Is there a bond in the 3dσg state of Li₂⁵⁺?

An electron in ℝ³ has H = −½Δ − 3/r_A − 3/r_B in atomic units, with A and B fixed R apart. In ξ = (r_A+r_B)/R and η = (r_B−r_A)/R, the level that becomes 3d in the united atom, 3dσg, has axial angular momentum m = 0, no node in ξ and 2 nodes in η. With its energy E(R), does W = E + 9/R have a well, or dip under its limit at infinite R?

Bounds are rounded outwards (lower ones down, upper ones up), with distances after "good to" rounded up. The percentage and the limit on t come from the printed numbers, and are rounded down.

At large R, 3dσg becomes the symmetric pair of n = 2 parabolic states with n₁ = 0, n₂ = 1, at −9/8. There W ≈ −9/8 + 6/R − 3/R² − 2/R³ (uncertified), which repels at long range through the charges 3 and 2 of the fragments.

With E = −2p²/R², 2r_Ar_B(H−E) is the sum of X = −∂(ξ²−1)∂ + p²(ξ²−1) − 6Rξ on ξ > 1 and Y = −∂(1−η²)∂ + p²(1−η²) on |η| < 1. X's lowest eigenvalue α and Y's third β grow with p and cancel at the level, so 3dσg lies above a trial energy exactly when α + β > 0 there. On Laguerre and Legendre series, X and Y are diagonal plus a sum of squares. Dropping the squares beyond a cut gives exact floors under α and β, and zeroing the coefficients beyond it gives ceilings. At R = 4.9, cuts at N Laguerre and L Legendre terms of the right parity give:
N | L | W ≥ | W ≤ | above −9/8?
2 | 3 | −0.325 | −0.143 | yes
2 | 4 | −0.164 | −0.158 | yes

By the virial theorem the product RE falls as R grows, with slope −⟨−½Δ⟩. So a floor under E at R keeps W ≥ −9/8 inwards as far as (RE + 9)/(−9/8). From R = 50:
E(50) ≥ −1.19, so RW ≥ 50×(−1.19) + 9 = −50.5, good to 44.9.
E(44.9) ≥ −1.2, so RW ≥ 44.9×(−1.2) + 9 = −44.88, good to 39.9.
E(39.9) ≥ −1.21, so RW ≥ 39.9×(−1.21) + 9 = −39.279, good to 35.
E(35) ≥ −1.22, so RW ≥ 35×(−1.22) + 9 = −33.7, good to 30.
E(30) ≥ −1.23, so RW ≥ 30×(−1.23) + 9 = −27.9, good to 24.8.
E(24.8) ≥ −1.26, so RW ≥ 24.8×(−1.26) + 9 = −22.248, good to 19.8.
E(19.8) ≥ −1.29, so RW ≥ 19.8×(−1.29) + 9 = −16.542, good to 14.8.
E(14.8) ≥ −1.35, so RW ≥ 14.8×(−1.35) + 9 = −10.98, good to 9.8.
E(9.8) ≥ −1.47, so RW ≥ 9.8×(−1.47) + 9 = −5.406, good to 4.9.
E(4.9) ≥ −2, so RW ≥ 4.9×(−2) + 9 = −0.8, good to 0.8.
E(0.8) ≥ −2.19, so RW ≥ 0.8×(−2.19) + 9 = 7.248, which isn't negative.
These 11 steps (30 ms) prove W ≥ −9/8 for all R ≤ 50. They exclude neither a well above −9/8 nor one beyond 50. The 6/R alone would allow steps of 6/(9/8) ≈ 5.33; the first is 5.1, and the shortest but the last 4.1.

At R = 4.9, E ≤ −1.9952 lies at least 0.87 under −9/8, which is at least 47.3% of the repulsion 9/4.9. Multiplying both charges by t and dividing R by t multiplies E by t² and the repulsion by t³, so 3dσg would dip under its limit for t < 0.473.